Shifting the density of three strictly correlated dipoles on 8 sites of a triangular lattice

A finite lattice model has three dipoles, at most one per site. Along two unit vectors at 60°, the sites are A (1,0), B (0,1), C (1,1), D (5,0), E (6,0), F (5,1), G (6,1), H (5,2):

   A       D E
  B C       F G
             H

The dipolar pair energy 400/r³ is rounded to w = 400, 77, 50, 9, 6, 4, 3, 3, 2, 2 at squared distances r² = 1, 3, 4, 13, 16, 21, 25, 28, 31, 36. For 0 ≤ x ≤ 0.7 the mean occupations are ρ = A x, B x, C 0.1, D 0.5, E 0.85 − x, F 0.7 − x, G 0.45, H 0.4. A plan is a mixture of configurations (lists of occupied sites) with these means, and V(x) is the least mean repulsion of any plan.

The pair energies are
    B   C D   E   F   G   H
A 400 400 6   3   4   2   3
B     400 4   2   3   2   2
C         9   4   6   3   4
D           400 400  77  50
E               400 400  77
F                   400 400
G                       400

Lower bounds. For a potential u on the sites, let c be the least of repulsion minus summed u over the 56 configurations. Averaging over a plan gives V(x) ≥ c + Σ u_i ρ_i(x), a line of slope u_A + u_B − u_E − u_F. Each u below is optimal at the stated x, and a configuration that attains c is in brackets.
1. At x = 0, u = (2, 0, 5, 795, 1118, 1145, 795, 472) has c = 407 − 2265 = −1858 (AEF) and Σuρ = 2696.35 − 2261x, so V ≥ 838.35 − 2261x.
2. At x = 0.7, u = (325, 322, 323, 3, 27, 29, 26, 0) has c = 405 − 674 = −269 (ABE) and Σuρ = 88.75 + 591x, so V ≥ −180.25 + 591x.
3. Lines 1 and 2 cross at x ≈ 0.36, where u = (2, 0, 4, 446, 471, 767, 470, 443) has c = 85 − 918 = −833 (ADG) and Σuρ = 1549.35 − 1236x, so V ≥ 716.35 − 1236x.
4. Lines 1 and 3 cross at x ≈ 0.12, where u = (2, 0, 5, 473, 796, 798, 795, 447) has c = 407 − 1596 = −1189 (AEF) and Σuρ = 2008.75 − 1592x, so V ≥ 819.75 − 1592x.
5. Lines 2 and 3 cross at x ≈ 0.49, where u = (29, 27, 31, 3, 28, 324, 27, 0) has c = 410 − 384 = 26 (ACF) and Σuρ = 267.35 − 296x, so V ≥ 293.35 − 296x.
6. Lines 1 and 4 cross at x ≈ 0.03, where u = (2, 0, 5, 473, 796, 823, 795, 472) has c = 407 − 1621 = −1214 (AEF) and Σuρ = 2036.25 − 1617x, so V ≥ 822.25 − 1617x.
7. Lines 3 and 4 cross at x ≈ 0.29, where u = (2, 0, 5, 447, 766, 768, 765, 443) has c = 85 − 1214 = −1129 (ADG) and Σuρ = 1934.15 − 1532x, so V ≥ 805.15 − 1532x.
8. Lines 2 and 5 cross at x ≈ 0.53, where u = (319, 317, 320, 0, 25, 321, 316, 289) has c = 407 − 957 = −550 (ABF) and Σuρ = 535.75 + 290x, so V ≥ −14.25 + 290x.
9. Lines 4 and 7 cross at x ≈ 0.24, where u = (1, 0, 4, 472, 792, 794, 792, 444) has c = 406 − 1587 = −1181 (AFG) and Σuρ = 1999.4 − 1585x, so V ≥ 818.4 − 1585x.
10. Lines 5 and 8 cross at x ≈ 0.52, where u = (30, 28, 31, 3, 28, 324, 27, 0) has c = 407 − 382 = 25 (ABF) and Σuρ = 267.35 − 294x, so V ≥ 292.35 − 294x.
11. Lines 2 and 8 cross at x ≈ 0.55, where u = (323, 321, 324, 4, 29, 32, 27, 0) has c = 407 − 676 = −269 (ABF) and Σuρ = 93.6 + 583x, so V ≥ −175.4 + 583x.
12. Lines 4 and 9 cross at x ≈ 0.19, where u = (1, 0, 4, 472, 795, 797, 795, 447) has c = 406 − 1593 = −1187 (AFG) and Σuρ = 2006.6 − 1591x, so V ≥ 819.6 − 1591x.
13. Lines 2 and 11 cross at x ≈ 0.61, where u = (324, 322, 323, 3, 28, 30, 27, 0) has c = 405 − 674 = −269 (ABE) and Σuρ = 90.75 + 588x, so V ≥ −178.25 + 588x.
14. Lines 11 and 13 cross at x = 0.57, where u = (324, 322, 324, 4, 29, 31, 27, 0) has c = 405 − 675 = −270 (ABE) and Σuρ = 92.9 + 586x, so V ≥ −177.1 + 586x.

Upper bounds. At both ends, and wherever the highest line changes, a plan attains it:
x = 0: 0.3 DEH + 0.3 EFG + 0.15 DFG + 0.1 CEF + 0.1 EFH + 0.05 DEF costs 0.3·527 + 0.3·1200 + 0.15·877 + 0.1·410 + 0.1·877 + 0.05·1200 = 838.35.
Lines 1 and 6, x = 16.1/644 = 0.025: 0.325 DEH + 0.275 EFG + 0.175 DFG + 0.1 CEF + 0.075 EFH + 0.025 AEF + 0.025 BEF costs 0.325·527 + 0.275·1200 + 0.175·877 + 0.1·410 + 0.075·877 + 0.025·407 + 0.025·405 = 781.825.
Lines 6 and 4, x = 2.5/25 = 0.1: 0.4 DEH + 0.2 EFG + 0.1 BEF + 0.1 CFG + 0.1 DFG + 0.05 AEF + 0.05 AFG costs 0.4·527 + 0.2·1200 + 0.1·405 + 0.1·409 + 0.1·877 + 0.05·407 + 0.05·406 = 660.55.
Lines 4 and 12, x = 0.15: 0.4 DEH + 0.15 AFG + 0.15 BEF + 0.1 DFG + 0.1 EFG + 0.05 CEG + 0.05 CFG costs 0.4·527 + 0.15·406 + 0.15·405 + 0.1·877 + 0.1·1200 + 0.05·407 + 0.05·409 = 580.95.
Lines 12 and 9, x = 1.2/6 = 0.2: 0.4 DEH + 0.2 AFG + 0.15 BEF + 0.1 CEG + 0.1 DFG + 0.05 BFG costs 0.4·527 + 0.2·406 + 0.15·405 + 0.1·407 + 0.1·877 + 0.05·405 = 501.4.
Lines 9 and 7, x = 13.25/53 = 0.25: 0.4 DEH + 0.25 AFG + 0.15 BEF + 0.1 BDG + 0.05 CEG + 0.05 CFG costs 0.4·527 + 0.25·406 + 0.15·405 + 0.1·83 + 0.05·407 + 0.05·409 = 422.15.
Lines 7 and 3, x = 88.8/296 = 0.3: 0.3 DEH + 0.25 AFG + 0.15 BDG + 0.15 BEF + 0.1 CEH + 0.05 ADG costs 0.3·527 + 0.25·406 + 0.15·83 + 0.15·405 + 0.1·85 + 0.05·85 = 345.55.
Lines 3 and 5, x = 423/940 = 0.45: 0.2 ADG + 0.15 AEH + 0.15 BDG + 0.15 BDH + 0.15 BEF + 0.1 AFG + 0.1 CEH costs 0.2·85 + 0.15·83 + 0.15·83 + 0.15·56 + 0.15·405 + 0.1·406 + 0.1·85 = 160.15.
Lines 5 and 10, x = 1/2 = 0.5: 0.35 BDG + 0.3 AEH + 0.1 ACF + 0.1 BDH + 0.05 ADG + 0.05 AFG + 0.05 BEF costs 0.35·83 + 0.3·83 + 0.1·410 + 0.1·56 + 0.05·85 + 0.05·406 + 0.05·405 = 145.35.
Lines 10 and 8, x = 306.6/584 = 0.525: 0.4 BDG + 0.325 AEH + 0.1 ACF + 0.075 BDH + 0.05 ABF + 0.025 ADG + 0.025 AFG costs 0.4·83 + 0.325·83 + 0.1·410 + 0.075·56 + 0.05·407 + 0.025·85 + 0.025·406 = 138.
Lines 8 and 11, x = 161.15/293 = 0.55: 0.35 BDG + 0.3 AEH + 0.1 ABF + 0.1 BDH + 0.05 ACF + 0.05 ACG + 0.05 ADG costs 0.35·83 + 0.3·83 + 0.1·407 + 0.1·56 + 0.05·410 + 0.05·405 + 0.05·85 = 145.25.
Lines 11 and 14, x = 1.7/3 = 17/30: 0.3 BDG + 4/15 AEH + 2/15 ABF + 2/15 BDH + 1/12 ACG + 1/15 ADG + 1/60 ACE costs 0.3·83 + (4/15)·83 + (2/15)·407 + (2/15)·56 + (1/12)·405 + (1/15)·85 + (1/60)·407 = 4649/30.
Lines 14 and 13, x = 1.15/2 = 0.575: 0.275 BDG + 0.25 AEH + 0.15 BDH + 0.125 ABF + 0.1 ACG + 0.075 ADG + 0.025 ABE costs 0.275·83 + 0.25·83 + 0.15·56 + 0.125·407 + 0.1·405 + 0.075·85 + 0.025·405 = 159.85.
Lines 13 and 2, x = 2/3: 1/3 BDH + 11/60 ABG + 1/6 ADG + 7/60 ABE + 0.1 ACG + 1/15 AEH + 1/30 ABF costs (1/3)·56 + (11/60)·404 + (1/6)·85 + (7/60)·405 + 0.1·405 + (1/15)·83 + (1/30)·407 = 213.75.
x = 0.7: 0.3 BDH + 0.25 ABG + 0.15 ABE + 0.1 ACG + 0.1 ADG + 0.1 ADH costs 0.3·56 + 0.25·404 + 0.15·405 + 0.1·405 + 0.1·85 + 0.1·59 = 233.45.
Mixing neighbouring plans attains it in between, so V is exact throughout. Its greatest sag below its end-to-end chord is 289.34, and relative to that the largest gap was 84% with 2 lines, 21% with 3, 13% with 4, 1.8% with 5 to 7, 0.15% with 8 to 10, 0.063% with 11 or 12 and 0.0035% with 13.

At a kink two potentials are optimal, so their difference stops a combination of counts n from fluctuating:
x | slope | in every optimal plan
0.025 | −2261 → −1617 | n(DEF) = 2
0.1 | −1617 → −1592 | n(FH) = 1
0.15 | −1592 → −1591 | n(BGH) = 1
0.2 | −1591 → −1585 | n(ABCD) = 1
0.25 | −1585 → −1532 | 27n(AC) + 26n(B) + 25n(H) + n(D) − n(G) = 26, and also n(ABCH) = 1
0.3 | −1532 → −1236 | n(ABH) − 294n(EG) = −293
0.45 | −1236 → −296 | n(ABC) = 1
0.5 | −296 → −294 | n(AB) = 1
0.525 | −294 → 290 | n(DEF) = 1
0.55 | 290 → 583 | n(FGH) = 1
17/30 | 583 → 586 | n(AB) − n(F) = 1
0.575 | 586 → 588 | n(ABGH) = 2
2/3 | 588 → 591 | n(A) − n(EFG) = 0
For any bias b between −1236 and −296, V(x) − bx is least at x = 0.45.